A strict-correlation bound on the ground state of five electrons hopping on 5 sites of a diamond lattice

A finite lattice model has five spin-½ electrons, at most two per site. With coordinates in units of 1/√3, the sites are A (0,2,0), B (1,3,1), C (2,2,2), D (1,1,3), E (2,0,4). The Coulomb pair energy 60/r is rounded to w = 60, 37, 31, 24, 21 at squared distances r² = 1, 8/3, 11/3, 19/3, 8. A pair on one site has w = 90. An attraction −w to each of B, D and E (−90 on the site itself) gives the rounded site energies v = A −112, B −151, C −157, D −187, E −174. With n_i counting the particles on site i, the Hamiltonian is Ĥ = T + Σ v_i n_i + W, where W is the total repulsion and T hops with amplitude −t = −5 along the bonds AB, BC, CD, DE. E₀ is its lowest eigenvalue.

Bounds are rounded outwards (lower ones down, upper ones up). Gaps come from the printed numbers.

The pair energies are
   A  B  C  D  E
A 90 60 37 31 21
B    90 60 37 24
C       90 60 37
D          90 60
E             90

Upper bounds. Without hopping, the best configuration (list of occupied sites) is ABDEE, with repulsion 60 + 31 + 21 + 21 + 37 + 24 + 24 + 60 + 60 + 90 = 428 and site energy −798, so E₀ ≤ −370. A trial vector from diagonalizing 100 states of least |S_z| gives E₀ ≤ −381.28, with ⟨n⟩ = A 0.64, B 1.30, C 0.15, D 1.07, E 1.84. Gaps are relative to the 11.28 that hopping gains.

Lower bounds. For any potential u, Ĥ = (T + Σ (v_i + u_i) n_i) + (W − Σ u_i n_i). The first part describes free fermions, and is at least the sum of its lowest filled levels, which are rounded down here. The second is classical, and is at least its minimum over the 51 configurations.
1. Take u = 0. The filled levels sum to −2·189.41 − 2·172.47 − 159.27 = −883.03. The classical minimum is 411, at ABCEE. So E₀ ≥ −472.03 (gap 805%).
2. Take u = −v, which leaves bare hopping. The filled levels sum to −2·8.67 − 2·5.00 + 0.00 = −27.34. The classical minimum is 428 − 798 = −370, at ABDEE. So E₀ ≥ −397.34 (gap 142%).
3. Take the mean field of the trial occupations, Σ_{j≠i} w_ij ⟨n_j⟩ + 45⟨n_i⟩, rounded and shifted: u = (0, 6, 57, 51, 13). The filled levels sum to −2·161.98 − 2·146.30 − 135.67 = −752.23. The classical minimum is 470 − 178 = 292, at ACCDE. So E₀ ≥ −460.23 (gap 700%).
4. Maximize over u, which is Kohn–Sham theory with the strictly correlated functional, and round: u = (0, 40, 55, 75, 56). The filled levels sum to −2·121.26 − 2·117.36 − 111.25 = −588.49. The classical minimum is 427 − 226 = 201, at ABCDE (tied with ABDEE). So E₀ ≥ −387.49 (gap 55%).

Before u is rounded, mixtures of the free ground states and of the classical minima share one density, A 1.00, B 1.00, C 0.32, D 1.00, E 1.68 (uncertified). The determinant of the filled levels is itself a trial state, with energy at most −366.8, which is worse than not hopping at all. The gap of 6.21 has two sources: the trial vector lies 3.37 above step 4's sum of levels and 2.84 above its classical minimum. Eight of the vector's likeliest configurations are
configuration | repulsion W | Σu | W − Σu above its minimum | probability
ABDEE | 428 | 227 | 0 | 0.445
BBDEE | 470 | 267 | 2 | 0.277
ABDDE | 451 | 246 | 4 | 0.084
ABCEE | 411 | 207 | 3 | 0.048
BBDDE | 496 | 286 | 9 | 0.040
BCDEE | 489 | 282 | 6 | 0.033
ACDEE | 454 | 242 | 11 | 0.022
ABCDE | 427 | 226 | 0 | 0.021

Changing the hopping, with u optimized anew and each gap relative to that hopping's gain:
t | E₀ ≥, with u = 0 | E₀ ≥, best u | E₀ ≤ | gap
1 | −468.2 | −372.36 | −370.81 | 191%
3 | −469.7 | −379.01 | −375.16 | 75%
5 | −472.1 | −387.49 | −381.28 | 55%
10 | −481.5 | −412.02 | −400.69 | 37%
30 | −561.4 | −519.08 | −497.19 | 17%
100 | −925.2 | −900.76 | −868.59 | 6.5%